Weighted clusters for the spin-1/2 Heisenberg model in a field on a modulated pyrochlore lattice, J = (1, 1, 0.5, 0.2), h = 1.5

Spins 1/2 sit on an infinite pyrochlore lattice with a periodic pattern of couplings. Its 3D cell has eight sites (A1 to A3, B1 to B3, C1, C2), and A2(0,1,0) is A2 shifted by (0,1,0) cells. Each cell's 24 bonds form four symmetry classes:
class 1, J₁ = 1: A1–A2, A1–A2(0,1,0), A1–A3, A1–A3(1,0,0), A2–A3, A2–A3(1,−1,0) (making sheets)
class 2, J₂ = 1: B1–B2, B1–B2(1,−1,0), B1–B3, B1–B3(1,0,0), B2–B3, B2–B3(0,1,0) (making sheets)
class 3, J₃ = 0.5: B1–C1(1,0,1), B1–C2, B2–C1(0,1,1), B2–C2, B3–C1(0,0,1), B3–C2 (making sheets)
class 4, J₄ = 0.2: A1–C1(0,1,0), A1–C2, A2–C1, A2–C2, A3–C1(−1,1,0), A3–C2 (making sheets)
H = Σ J Sᵢ·Sⱼ − h Σ Sᶻᵢ counts each bond once, with h = 1.5 and ħ = 1. Bound the ground-state energy per site, e.

Bounds are rounded outwards (lower ones down, upper ones up), and the levels in the term-by-term sum down. Gaps and percentages come from the printed numbers.

Let c₁, c₂, c₃, c₄ be the means of ⟨S·S⟩ over each class and m(A), m(B), m(C) those of ⟨Sᶻ⟩ over each letter's sites. Then e = 0.75 c₁ + 0.75 c₂ + 0.375 c₃ + 0.15 c₄ − 0.5625 m(A) − 0.5625 m(B) − 0.375 m(C). Let each bond take the field (15/44)|J| from an A site, 0.3 |J| from a B site and (5/7)|J| from a C site. One bond splits by its total Sᶻ, with levels −0.75, 0.25, −1/11, 13/22 in class 1; −0.75, 0.25, −0.05, 0.55 in class 2; −0.125 ± √(0.25² + (29/280)²), −9/70, 53/140 in class 3; −0.05 ± √(0.1² + (23/616)²), −171/3080, 479/3080 in class 4. Term by term, e ≥ −(3/2) × 0.75 − (3/4) × 0.3957 − (3/4) × 0.1568 > −1.5394.

Any state bounds e from above. These repeat a unit along the given cell vectors, perhaps with commuting or disjoint gates on top, so that interval arithmetic can evaluate them on the infinite lattice.
optimized unit | repeated by | e ≤
eight unentangled spins | (1,0,0) (0,1,0) (0,0,1) | −0.4590
eight spins with 24 commuting gates exp(−iθSᶻSᶻ), one a bond, in local axes | (1,0,0) (0,1,0) (0,0,1) | −0.5696
one 15-site and one 9-site cluster | (2,−1,0) (1,0,1) (1,−2,0) | −0.5650
one 15-site and one 9-site cluster joined by five 4-site gates | (2,−1,0) (1,0,1) (1,−2,0) | −0.5867

For Anderson's cluster bound, spread one cell's total couplings, 6 for c₁, 6 for c₂, 3 for c₃, 1.2 for c₄, −4.5 for m(A), −4.5 for m(B) and −3 for m(C), over the matching terms in a cluster, to make an operator W. Averaged over its symmetry copies, ⟨W⟩ = 8e in the ground state, so e ≥ λ/8 for its lowest eigenvalue λ. The weights can be tuned, and other terms added with weights that cancel over equivalent places, since neither changes that average. These are five of 38 clusters tried with tuned weights, each the best trade-off of bound and simplicity in its size range, except IV, picked as a weaker contrast:
I, C1 with its six neighbours: C1, A2, A1(0,−1,0), A3(1,−1,0), B3(0,0,−1), B1(−1,0,−1), B2(0,−1,−1)
II, C1 with its six neighbours and two further sites: C1, A3(1,−1,0), A2, A1(0,−1,0), B1(−1,0,−1), B3(0,0,−1), B2(0,−1,−1), B2(−1,0,−1), B3(−1,0,−1)
III, C1 with its six neighbours and five further sites: C1, A3(1,−1,0), A2, A1(0,−1,0), B1(−1,0,−1), B3(0,0,−1), B2(0,−1,−1), C2(−1,0,−1), B2(−1,0,−1), B3(−1,0,−1), A1(1,−1,0), A2(1,−1,0)
IV, a class-1 triangle with three of its ten neighbours and six further sites: A1, A2, A3, C1, C1(0,1,0), C1(−1,1,0), B2(0,0,−1), B3(0,0,−1), B1(−1,0,−1), B2(−1,0,−1), B1(−1,1,−1), B3(−1,1,−1)
V, C1 with its six neighbours and seven further sites: C1, A3(1,−1,0), A2, A1(0,−1,0), B1(−1,0,−1), B3(0,0,−1), B2(0,−1,−1), C2(−1,0,−1), B2(−1,0,−1), B3(−1,0,−1), A1(1,−1,0), A2(1,−1,0), A3, A3(0,−1,0)

The table has certified lower bounds on e, with the number of free weights in brackets. The gap is from a row's best bound to the best trial state's energy, relative to that energy's magnitude, 0.5867.
cluster | sites | bonds by class | equal weights | tuned weights | added pair terms | added three-site terms | gap | seconds
I | 7 | 3+3+3+3 | −0.7063 | none free | none free | none free | 20% | 0.2
II | 9 | 3+6+3+3 | −0.7221 | −0.6731 (9) | −0.6726 (27) | −0.6726 (82) | 15% | 2
III | 12 | 6+6+6+3 | −0.7251 | −0.6428 (15) | −0.6421 (45) | −0.6420 (136) | 9.4% | 19
IV | 12 | 3+6+6+3 | −0.8140 | −0.8137 (1) | −0.8125 (3) | −0.8118 (8) | 38% | 2
V | 14 | 8+6+6+3 | −0.7363 | −0.6397 (17) | −0.6384 (67) | not run | 8.8% | 42
On V, tuned weights close 65% of the gap from −0.7363 and added pair terms 0.87%. The 9 sites of II beat the 12 of IV by 0.1392.

Number the sites of II from 1 to 9. Each row's terms share its weight evenly.
for | terms | equal weight | mean in a ground state of that W | tuned weight
c₁ | 2–3, 2–4 | 4 | −0.250 | 4
c₁ | 3–4 | 2 | −0.250 | 2
c₂ | 5–6, 5–7 | 2 | 0.000 | 2.422
c₂ | 5–8, 5–9 | 2 | −0.469 | 2.309
c₂ | 6–7 | 1 | −0.750 | 0.695
c₂ | 8–9 | 1 | 0.250 | 0.574
c₃ | 1–5 | 1 | −0.272 | 0.954
c₃ | 1–6, 1–7 | 2 | 0.000 | 2.046
c₄ | 1–2 | 0.4 | 0.080 | 0.4
c₄ | 1–3, 1–4 | 0.8 | 0.080 | 0.8
m(A) | 2 | −1.5 | 0.167 | −1.5
m(A) | 3, 4 | −3 | 0.167 | −3
m(B) | 5 | −0.9 | −0.288 | −2.042
m(B) | 6, 7 | −1.8 | 0.000 | −1.803
m(B) | 8, 9 | −1.8 | 0.403 | −0.655
m(C) | 1 | −3 | 0.482 | −3
Equal weights let c₂ be −0.750 on 6–7 but 0.250 on the equivalent 8–9. Tuning gives these two terms the weights 0.70 and 0.57, and both means become −0.199 in a mixture of the tuned W's lowest states. For total Sᶻ = −3/2, −1/2, 1/2, 3/2, 5/2, W's lowest levels are −3.8417, −5.1453, −5.3846, −5.3842, −5.3841, and no other sector goes below the least of them. With these rounded weights, interval Cholesky factorization proves W ≥ −5.3846, so e ≥ −0.6731.

That optimum still tells apart operators that the lattice makes equivalent. Added terms equalize the set below, the best of up to four tried, using three of the 18 further free weights.
added terms | mean beforehand | weight
Sᶻ₅Sᶻ₆, Sᶻ₅Sᶻ₇ | −0.066 | −0.745
Sᶻ₅Sᶻ₈, Sᶻ₅Sᶻ₉ | −0.066 | 0.644
Sᶻ₆Sᶻ₇ | −0.026 | −0.149
Sᶻ₈Sᶻ₉ | −0.025 | 0.25
The 16 earlier weights are now 4, 2, 2.773, 2.015, 0.741, 0.471, 1.09, 1.91, 0.4, 0.8, −1.5, −3, −2.139, −1.703, −0.658, −3. With this rounding, W ≥ −5.3816, so e ≥ −0.6727, a gain of 0.0004. The table's −0.6726 comes from a separate certificate, with all 27 free weights tuned to seven decimals.

The best lower bound is the table's entry for V with added pair terms, whose certificate isn't printed. So −0.6384 ≤ e ≤ −0.5867, which is 0.1277 to 0.1794 below the unentangled state's −0.4590.
uncertified mean | optimum of cluster V | best trial state | difference × coefficient in e
c₁ | −0.1949 | −0.1672 | 0.0208
c₂ | −0.1944 | −0.1681 | 0.0197
c₃ | 0.0857 | 0.0738 | −0.0045
c₄ | 0.0862 | 0.0805 | −0.0009
m(A) | 0.1810 | 0.1669 | 0.0079
m(B) | 0.1840 | 0.1686 | 0.0087
m(C) | 0.4964 | 0.4967 | −0.0001
The last column adds up to 0.0516, which differs from cluster V's gap of 0.0517 owing to rounding.

Retuning cluster III, without added terms, at other values of h gives these bounds, beside some of its uncertified means:
h | e ≥ | m(A) | m(B) | m(C)
0 | −0.4137 | 0.00 | 0.00 | 0.00
0.5 | −0.4548 | 0.04 | 0.001 | 0.42
1 | −0.5270 | 0.15 | 0.05 | 0.47
2 | −0.7831 | 0.21 | 0.21 | 0.50
2.5 | −0.9259 | 0.21 | 0.21 | 0.50
3.5 | −1.2438 | 0.50 | 0.31 | 0.50
Used as a trial state at another h, the original ground state has energy e + (−0.375 m(A) − 0.375 m(B) − 0.25 m(C))(h − 1.5), which can't be below that row's bound. Since e ≤ −0.5867, h = 3.5 gives 0.375 m(A) + 0.375 m(B) + 0.25 m(C) ≤ (−1.2438 + 0.5867)/(−2) ≤ 0.329 and h = 0.5 gives 0.375 m(A) + 0.375 m(B) + 0.25 m(C) ≥ (−0.4548 + 0.5867)/1 ≥ 0.131.